Moment hierarchy for a Kitaev–Heisenberg–Γ-type model on the hyperoctagon lattice, J = 0.2, Γ = 0.2

Spins 1/2 with Pauli matrices σ = (X, Y, Z) sit on the infinite hyperoctagon lattice (the cubic three-coordinated net (10,3)-a). Its 3D cell has four sites (A1 to A4), and A4(1,0,0) is A4 shifted by (1,0,0) cells. Each cell's six bonds are equivalent, with K = 1: x-bonds A1–A2, A3–A4(1,0,0); y-bonds A1–A3(0,1,0), A2–A4; z-bonds A1–A4(0,0,−1), A2–A3.
H = Σ K σᵞᵢσᵞⱼ + J Σ σᵢ·σⱼ + Γ Σ (σᵅᵢσᵝⱼ + σᵝᵢσᵅⱼ) counts each bond once, with J = 0.2 and Γ = 0.2. Here γ is the bond's own axis, and α and β are the other two. Bound the ground-state energy per site, e.

Bounds and proved ranges are rounded outwards (lower ends down, upper ends up). Gaps and percentages come from the printed numbers.

Let k be the mean of ⟨σᵞσᵞ⟩ over the bonds, c that of ⟨σ·σ⟩ over the bonds and g that of ⟨σᵅσᵝ + σᵝσᵅ⟩ over the bonds. Then e = 1.5 k + 0.3 c + 0.3 g. A symmetry that permutes the bonds' axes permutes X, Y and Z with them, by a rotation that includes time reversal if the permutation is odd. One bond is diagonal in Bell states, with levels −1.6, −0.8, 0.8, 1.6. Term by term, e ≥ −(3/2) × 1.6 = −2.4000.

Any state bounds e from above. These repeat a unit along the given cell vectors, perhaps with commuting or disjoint gates on top, so that interval arithmetic can evaluate them on the infinite lattice.
optimized unit | repeated by | e ≤
eight unentangled spins | (1,1,0) (1,0,1) (0,1,1) | −1 + 10⁻⁶
eight spins with 12 commuting gates exp(−iθSᶻSᶻ), one a bond, in local axes | (1,1,0) (1,0,1) (0,1,1) | −1.2107
one 16-site cluster | (1,1,2) (1,−1,0) (0,1,−1) | −1.1737
one 16-site cluster joined by two 4-site, two 3-site and one 2-site gate | (1,1,2) (1,−1,0) (0,1,−1) | −1.2341

The matrix ⟨P†Q⟩ over any list of operators is positive semidefinite in every state. A ground state averaged over symmetries keeps its energy, so entries can be equated under translations and 24 point operations, and many vanish or coincide by spin symmetries and time reversal. Optimizing over the remaining entries, or moments, is a semidefinite program, whose dual certificate is verified in interval arithmetic. The list is centred on A1, with 1 included, and reach is the sum of an operator's sites' distances from the centre, in bonds. For example, with A1, A2, A3(0,1,0), A4(0,0,−1) as sites 0 to 3, the matrix's real part includes
P \ Q | X₀ | X₁ | X₂ | iZ₀Y₃ | iZ₀Z₁
X₀ | 1 | k | ⟨X₀X₂⟩ | ⟨X₀X₂⟩ | (1/2)g
X₁ | k | 1 | ⟨X₁X₂⟩ | 0 | (1/2)g
X₂ | ⟨X₀X₂⟩ | ⟨X₁X₂⟩ | 1 | 0 | 0
iZ₀Y₃ | ⟨X₀X₂⟩ | 0 | 0 | 1 | ⟨Z₁Y₃⟩
iZ₀Z₁ | (1/2)g | (1/2)g | 0 | ⟨Z₁Y₃⟩ | 1

rung | operators added (how many) | moments | e ≥ | relative gap to −1.2341 | uncertified k, c, g | seconds
1 | X, Y, Z to reach 1 (12); H's own bond strings to reach 1 (15) | 10 | −1.4250 | 15% | −0.57, −1.63, −0.27 | <0.1
2 | X, Y, Z to reach 2 (30); H's own bond strings to reach 3 (45) | 128 | −1.4063 | 14% | −0.57, −1.62, −0.23 | <0.1
3 | other Pauli strings on bonds to reach 3 (36) | 304 | −1.3331 | 8.0% | −0.54, −1.54, −0.19 | 0.1
4 | products of spins two steps apart to reach 2 (81) | 805 | −1.3165 | 6.7% | −0.53, −1.51, −0.21 | 0.6
5 | three-spin products to reach 2 (81) | 805 | −1.3039 | 5.7% | −0.53, −1.50, −0.20 | 1
6 | three-spin products to reach 5 (324) | 3001 | −1.2857 | 4.2% | −0.52, −1.48, −0.22 | 17
Three-spin products live on connected triples.

Starting from rung 5's −1.3039, each group of operators is either dropped or extended by one shell, and the extensions' gains were used to choose rung 6:
operators | e ≥ if dropped | next reach (how many) | moments | e ≥ if extended
X, Y, Z | −1.3360 | 3 (66) | 1042 | −1.2965
H's own bond strings | −1.3076 | 5 (105) | 1711 | −1.2989
other Pauli strings on bonds | −1.3353 | 5 (84) | 1517 | −1.2900
products of spins two steps apart | −1.3172 | 4 (216) | 3181 | −1.2994
three-spin products | −1.3165 | 3 (243) | 805 | −1.2869
Dropping X, Y, Z costs most, 0.0321 or 46% of that rung's gap. Of the extensions that were run, that of three-spin products gains most, 0.017 or 24% of that rung's gap.

Rung 6 raises the −2.4000 found by hand to −1.2857, with a separate certificate that isn't printed. So −1.2857 ≤ e ≤ −1.2341, which is 0.2341 to 0.2857 below the unentangled state's −1. Diagonalizing 16 sites with periods (1,2,1) (1,0,1) (1,0,−1) gives an uncertified −1.2650. Minimizing and maximizing a mean under rung 5 and e ≤ −1.2341 bounds it too.
symmetry-averaged mean | rung 6, uncertified | best trial state | proved range
k | −0.518 | −0.477 | −0.566 to −0.458
c | −1.478 | −1.400 | −1.565 to −1.155
g | −0.219 | −0.330 | −0.463 to 0.102

At other values of Γ, rung 5 and a state with commuting gates, its repeating unit and angles chosen afresh for each row, give these bounds, beside the rung's uncertified means:
Γ | e ≥ | e ≤ | relative gap | k | c | g
−0.4 | −1.3452 | −1.2109 | 11% | −0.53 | −1.47 | 0.19
−0.2 | −1.2965 | −1.1575 | 12% | −0.54 | −1.51 | 0.13
0 | −1.2741 | −1.1212 | 14% | −0.54 | −1.53 | 0.00
0.4 | −1.3882 | −1.3379 | 3.8% | −0.50 | −1.43 | −0.35
0.6 | −1.5114 | −1.4853 | 1.8% | −0.46 | −1.35 | −0.46
1 | −1.8302 | −1.8247 | 0.30% | −0.40 | −1.18 | −0.59